The Ising ferromagnet in a field on a two-dimensional net with coordination 6 and 7, from its Lee–Yang zeros

The infinite net has sites A, B and C in each cell (r₁,r₂). The bonds are A–A(0,1), A–B, A–B(−1,0), A–B(0,−1), A–C, A–C(1,−1), B–B(0,1), B–C, B–C(1,0), C–C(0,1) and their translates, where a bare letter means cell 0. Relative to all spins up, each bond of unlike spins has weight u = e^(−2βJ) = 2/3, and each down spin z = e^(−2βh) = 1/2. Bound p = lim (ln Z)/N per site.

Bounds are rounded outwards (lower ones down, upper ones up), and the table's gaps come from the printed numbers.

By Lee and Yang all zeros lie at z = e^(iθ), so p is the mean of g(x) = ½ ln(1/4 + (1/2)x) over x = 2 − 2cos θ in [0, 4], and g's derivatives alternate in sign. The cluster expansion p = Σ bₖzᵏ gives cₖ = ⟨cos kθ⟩ = −k bₖ, and then ⟨x⟩ = 2 − 2c₁, ⟨x²⟩ = 6 − 8c₁ + 2c₂, and so on.

A cell has one site of coordination 6 and two sites of coordination 7, ten bonds, five triangles and 15 four-rings. Expanding the density of down spins on Weitz's tree of self-avoiding walks gives, per cell of three sites:
3b₁ = u⁶ + 2u⁷, so c₁ = −448/6561
3b₂ = u¹⁰ + 4u¹¹ + (7/2)u¹² − 4u¹³ − 6u¹⁴, so c₂ ≈ −0.03297
3b₃ = 4u¹⁴ + 12u¹⁵ + 13u¹⁶ − 10u¹⁷ − (131/3)u¹⁸ − 30u¹⁹ + 27u²⁰ + (86/3)u²¹, so c₃ ≈ −0.02154
3b₄ = 6u¹⁷ + 21u¹⁸ + 38u¹⁹ + (71/2)u²⁰ − 48u²¹ − 211u²² − 240u²³ + (347/4)u²⁴ + 450u²⁵ + 234u²⁶ − 206u²⁷ − 167u²⁸, so c₄ ≈ −0.01663
3b₅ = 6u¹⁹ + 13u²⁰ + 32u²¹ + 91u²² + 138u²³ + 18u²⁴ − 360u²⁵ − 969u²⁶ − 1208u²⁷ + 254u²⁸ + 3094u²⁹ + (17231/5)u³⁰ − 990u³¹ − 4517u³² − 1798u³³ + 1664u³⁴ + (5432/5)u³⁵, so c₅ ≈ −0.01397
The next cₖ are about −0.0123, −0.0110.

For k = 0, 1, …, the moments mₖ = ⟨xᵏ⟩ begin 1, 14018/6561, then about 6.48032, 21.6959, 76.1126, 274.399. The means of (4 − x)xᵏ begin 12226/6561, then about 2.06594, 4.22537, 10.6710, 30.0511. These means, and the rules and series below, use the unrounded cₖ.

A Gauss, Radau or Lobatto rule replaces the spectrum by a few weighted nodes with the same moments up to order K, fixing none, one or both ends of x's range as nodes. The others are the roots of a polynomial that is orthogonal under the weight which vanishes at those ends. The rule integrates a Hermite interpolant of g, whose remainder has one sign, so rules with a node at 0 give lower bounds and the others upper bounds.
K = 1: Lobatto gives 0.4659 g(0) + 0.5341 g(4) ≈ −0.3229 + 0.2166, so p ≥ −0.107.
   Gauss gives g(2.137), so p ≤ 0.139.
K = 2: Radau gives 0.2956 g(0) + 0.7044 g(3.033) ≈ −0.205 + 0.200, so p ≥ −0.005.
   Radau gives 0.64449 g(1.1087) + 0.35551 g(4) ≈ −0.070 + 0.144, so p ≤ 0.074.
K = 3: Lobatto gives 0.21333 g(0) + 0.51675 g(2.045) + 0.26992 g(4) ≈ −0.148 + 0.062 + 0.109, so p ≥ 0.023.
   Gauss, from the roots of x² − 4.098x + 2.276, gives 0.4685 g(0.6625) + 0.5315 g(3.436) ≈ −0.127 + 0.180, so p ≤ 0.053.
K = 4: Radau, from the roots of x² − 5.051x + 5.165, gives 0.1653 g(0) + 0.4044 g(1.424) + 0.4303 g(3.627) ≈ −0.115 − 0.008 + 0.156, so p ≥ 0.033.
   Radau, from the roots of x² − 3.0939x + 1.1626, gives 0.3649 g(0.4377) + 0.4194 g(2.656) + 0.2157 g(4) ≈ −0.138 + 0.096 + 0.087, so p ≤ 0.045.

Gaps are relative to the last row's midpoint, p ≈ 0.0395.
K | p ≥ | p ≤ | gap/p
5 | 0.0370 | 0.0419 | 12%
6 | 0.0384 | 0.0406 | 5.6%
7 | 0.03909 | 0.03999 | 2.3%
These rules and 7 exact moments took 2 s. Up to K = 2 the lower rules don't beat the trivial p ≥ 0. The cluster expansion begins with about 0.03414 + 0.004121 + 0.0008973 + 0.0002599 ≈ 0.03942. Over a range of z, until the bounds grow wide, K = 7 gives:
z | p ≥ | p ≤
1/10 | 0.007000 | 0.007001
1/4 | 0.018230 | 0.018235
1/2 | 0.03909 | 0.03999

The magnetization is M = ⟨(3/4)/(1/4 + (1/2)x)⟩. That function's derivatives have the opposite signs, so the K = 7 rules swap sides and give 0.899 ≤ M ≤ 0.914. Using only |cₖ| ≤ 1 beyond order 7 would leave a gap of 0.0018 in p, 2.0 times the one in the row K = 7.